Chiral Rabi model with a Kerr term: bounds on ⟨σz⟩

A doublet (σz = ±1, σ₊ = σ₋† = |↑⟩⟨↓|) couples to untruncated oscillators a and b. In units of a's quantum,
H = a†a + b†b + 0.1σz + 0.1a†²a² + 0.2(aσ₊ + a†σ₋) + 0.2(b†σ₊ + bσ₋).
Enclose ⟨σz⟩ in the lowest of the states that H connects to |0,0,↑⟩ (no quanta in a, none in b).

Bounds are rounded outwards (lower ones down, upper ones up), and pivots are rounded down. Widths come from the printed numbers.

bσ₋ annihilates |0,0,↑⟩, and a†σ₋ and b†σ₊ alternately generate |0,0,↑⟩, |1,0,↓⟩, |1,1,↑⟩, |2,1,↓⟩, |2,2,↑⟩, …. In this chain d(n) = ⟨n|H|n⟩ and β(n) = ⟨n−1|H|n⟩², counting sites from 0.
|j,j,↑⟩: d(2j) = j + j + 0.1 + 0.1j(j−1) = 0.1j² + 1.9j + 0.1, β(2j) = 0.04j.
|j+1,j,↓⟩: d(2j+1) = (j+1) + j − 0.1 + 0.1j(j+1) = 0.1j² + 2.1j + 0.9, β(2j+1) = 0.04(j+1).
Thus d = 0.1, 0.9, 2.1, 3.1, 4.3, 5.5, 6.7, 8.1, … and β = 0, 0.04, 0.04, 0.08, 0.08, 0.12, 0.12, 0.16, ….

The lowest state is a trial state for H + εσz, whose lowest level therefore obeys E(ε) ≤ E(0) + ε⟨σz⟩. So E(0) is needed from above, and E(±ε) from below. The state ψ = (50, −12, 1) has Σψ² = 2645 and Σdψ² = 250 + 129.6 + 2.1 = 381.7, and the links subtract 2(600√0.04 + 12√0.04) ≥ 244.8, so ⟨H⟩ ≤ (381.7 − 244.8)/2645 ≤ 0.0518. Its own value of σz, (2500 − 144 + 1)/2645 ≈ 0.891, is no bound.

For ε = 0.05, d(2j) = 0.1j² + 1.9j + 0.15 and d(2j+1) = 0.1j² + 2.1j + 0.85. For any weight q > 0, a link can lower the energy by at most qψ(n)² + (β/q)ψ(n−1)², by a completed square. So H ≥ diag R, with R(n) = d(n) − q(n) − β(n+1)/q(n+1) and q(0) = 0. The weights q(2j) = 1.25j and q(2j+1) = 1.25(j+1) give
R(2j) = 0.1j² + 1.9j + 0.15 − 1.25j − 0.032 = 0.1j² + 0.65j + 0.118,
R(2j+1) = 0.1j² + 2.1j + 0.85 − 1.25(j+1) − 0.032 = 0.1j² + 0.85j − 0.432.
Beyond site 3, R(n) ≥ R(5) = 1.668 ≥ x = 0.0954, so there the pivots of H − x, eliminated inwards by p(n) = d(n) − x − β(n+1)/p(n+1), are at least q(n). From q(4) = 2.5, rounding down:
p(3): 2.9546 − 0.08/2.5 → 2.9226
p(2): 2.0546 − 0.08/2.9226 → 2.0272
p(1): 0.7546 − 0.04/2.0272 → 0.7348
p(0): 0.0546 − 0.04/0.7348 → 0.0001
All are positive, so E(0.05) ≥ 0.0954.

For ε = −0.05, d(2j) = 0.1j² + 1.9j + 0.05 and d(2j+1) = 0.1j² + 2.1j + 0.95. The same q gives R(2j) = 0.1j² + 0.65j + 0.018 and R(2j+1) = 0.1j² + 0.85j − 0.332. Beyond site 3, R(n) ≥ R(4) = 1.718 ≥ x = 0.0065, and from q(4) = 2.5:
p(3): 3.1435 − 0.08/2.5 → 3.1115
p(2): 2.0435 − 0.08/3.1115 → 2.0177
p(1): 0.9435 − 0.04/2.0177 → 0.9236
p(0): 0.0435 − 0.04/0.9236 → 0.0001
So E(−0.05) ≥ 0.0065.

Hence ⟨σz⟩ ≥ (0.0954 − 0.0518)/0.05 = 0.872 and ⟨σz⟩ ≤ (0.0518 − 0.0065)/0.05 = 0.906. With more digits in the energies:
last site kept | ε | lower | upper | width/range of σz
1 | ±0.1 | 0.838 | 0.925 | 0.044
1 | ±0.01 | 0.70 | 1.07 | 0.19
1 | ±0.001 | −0.87 | 2.64 | 1.8
3 | ±0.1 | 0.860 | 0.910 | 0.025
3 | ±0.01 | 0.8874 | 0.8923 | 0.0025
3 | ±0.001 | 0.88953 | 0.89031 | 3.9e-4
5 | ±0.1 | 0.860 | 0.910 | 0.025
5 | ±0.01 | 0.8874 | 0.8923 | 0.0025
5 | ±0.001 | 0.88968 | 0.89016 | 2.4e-4

The curvature −E″(0) ≈ 0.47 adds about 0.47|ε| to the width at small ε, while errors in the energies are divided by |ε|. From the row with last site 5 and ε = ±0.001, 0.88968 ≤ ⟨σz⟩ ≤ 0.89016.